Weighted clusters for the SU(3) Heisenberg model on the pendant-spin rutile net, J = (1, 1, 1, 1)

SU(3) spins, each with three colours, sit on the infinite rutile net with one extra site hanging from every site. Its 3D cell has twelve sites (A1, A2, B1 to B4, C1, C2, D1 to D4), and B1(1,−1,0) is B1 shifted by (1,−1,0) cells. Each cell's 18 bonds form four symmetry classes:
class 1, J₁ = 1: A1–B3, A1–B4, A2–B1(1,−1,0), A2–B2 (making three-site paths)
class 2, J₂ = 1: A1–B1, A1–B1(0,0,−1), A1–B2, A1–B2(0,0,−1), A2–B3(0,−1,0), A2–B3(0,−1,1), A2–B4(1,0,0), A2–B4(1,0,1) (making one-dimensional strands)
class 3, J₃ = 1: A1–C1, A2–C2 (to the pendant sites, making dimers)
class 4, J₄ = 1: B1–D1, B2–D2, B3–D3, B4–D4 (to the pendant sites, making dimers)
H = Σ J Pᵢⱼ counts each bond once. Pᵢⱼ swaps two sites' colours. Bound the ground-state energy per site, e.

Bounds are rounded outwards (lower ones down, upper ones up). Gaps and percentages come from the printed numbers.

Let p₁, p₂, p₃, p₄ be the means of ⟨P⟩ over each class. Then e = (1/3)p₁ + (2/3)p₂ + (1/6)p₃ + (1/3)p₄. The contents of Young diagrams with at most three rows show p₄ ≥ −1 on a bond and 2p₁ + 4p₂ + p₃ ≥ −2 on a seven-arm star (A1, B1, B2, B3, B4, C1, B1(0,0,−1), B2(0,0,−1)). Multiplying by 1/3 and 1/6 and summing gives e ≥ −0.6667.

Any state bounds e from above. These repeat a unit along the given cell vectors, perhaps with commuting or disjoint gates on top, so that interval arithmetic can evaluate them on the infinite lattice.
optimized unit | repeated by | e ≤
twelve unentangled spins | (1,0,0) (0,1,0) (0,0,1) | 10⁻⁶
one 10-site, one 8-site and one 6-site cluster | (1,0,0) (0,1,1) (0,1,−1) | −0.4606
one 10-site, one 8-site and one 6-site cluster joined by four 3-site gates | (1,0,0) (0,1,1) (0,1,−1) | −0.5020

For Anderson's cluster bound, spread one cell's total couplings, 4 for p₁, 8 for p₂, 2 for p₃ and 4 for p₄, over the matching terms in a cluster, to make an operator W. Averaged over its symmetry copies, ⟨W⟩ = 12e in the ground state, so e ≥ λ/12 for its lowest eigenvalue λ. The weights can be tuned, and other terms added with weights that cancel over equivalent places, since neither changes that average. These are four of 20 clusters tried with tuned weights, each the best trade-off of bound and simplicity in its size range, except II, picked as a weaker contrast:
I, a class-1 bond with six of its nine neighbours: A1, B3, C1, D3, B1, B2, B1(0,0,−1), B2(0,0,−1)
II, B1 with its four neighbours and three further sites: B1, A2(−1,1,0), D1, C2(−1,1,0), A1, A1(0,0,1), B2(0,0,1), B2(0,0,−1)
III, A1 with its seven neighbours and two further sites: A1, C1, B3, B4, D3, D4, B1, B2, B1(0,0,−1), B2(0,0,−1)
IV, A1 with its seven neighbours and three further sites: A1, B3, B4, C1, B1, B2, B1(0,0,−1), B2(0,0,−1), D4, A1(0,0,1), A1(0,0,−1)

The table has certified lower bounds on e, with the number of free weights in brackets. The gap is from a row's best bound to the best trial state's energy, relative to 1.0020, that state's depth below the infinite-temperature energy 0.5.
cluster | sites | bonds by class | equal weights | tuned weights | added pair terms | added three-site terms | gap | seconds
I | 8 | 1+4+1+1 | −0.7000 | none free | none free | none free | 20% | 0.1
II | 8 | 1+4+1+1 | −0.9690 | −0.8151 (1) | none free | none free | 31% | 0.5
III | 10 | 2+4+1+2 | −0.6530 | none free | none free | not run | 15% | 0.3
IV | 11 | 2+8+1+1 | −0.8879 | −0.6548 (2) | −0.6547 (5) | not run | 15% | 11
The 10 sites of III beat the 11 of IV by 0.0017.

Number the sites of III from 1 to 10. Equal weights put 2 for p₁ on 1–3, 1–4; 2 for p₂ on 1–7, 1–8, 1–9, 1–10; 2 for p₃ on 1–2; 2 for p₄ on 3–5, 4–6. For the Young diagrams [5,4,1], [6,3,1], [6,2,2], [5,3,2], [4,4,2], W's lowest levels are −7.8352, −7.7517, −7.4341, −7.4179, −7.3988, and no other sector goes below the least of them. Interval Cholesky factorization proves W ≥ −7.8353, so e ≥ −0.6530.

So −0.6530 ≤ e ≤ −0.5020, which is 0.5020 to 0.6530 below the unentangled state's 0.
uncertified mean | optimum of cluster III | best trial state | difference × coefficient in e
p₁ | −0.1439 | −0.1156 | 0.0094
p₂ | −0.3484 | −0.0896 | 0.1725
p₃ | −0.2901 | −0.5348 | −0.0408
p₄ | −0.9731 | −0.9438 | 0.0098
The last column adds up to 0.1509, which differs from cluster III's gap of 0.1510 owing to rounding.

Reusing cluster I, without added terms, at other values of J₃ gives these bounds, beside its uncertified means:
J₃ | e ≥ | p₁ | p₂ | p₃ | p₄
0.25 | −0.6944 | −0.50 | −0.33 | 0.09 | −0.94
0.5 | −0.6926 | −0.50 | −0.32 | −0.0002 | −0.94
0.75 | −0.6944 | −0.50 | −0.31 | −0.09 | −0.94
1.25 | −0.7260 | −0.41 | −0.20 | −0.69 | −0.94
1.5 | −0.7569 | −0.35 | −0.20 | −0.79 | −0.94
2 | −0.8270 | −0.27 | −0.20 | −0.88 | −0.94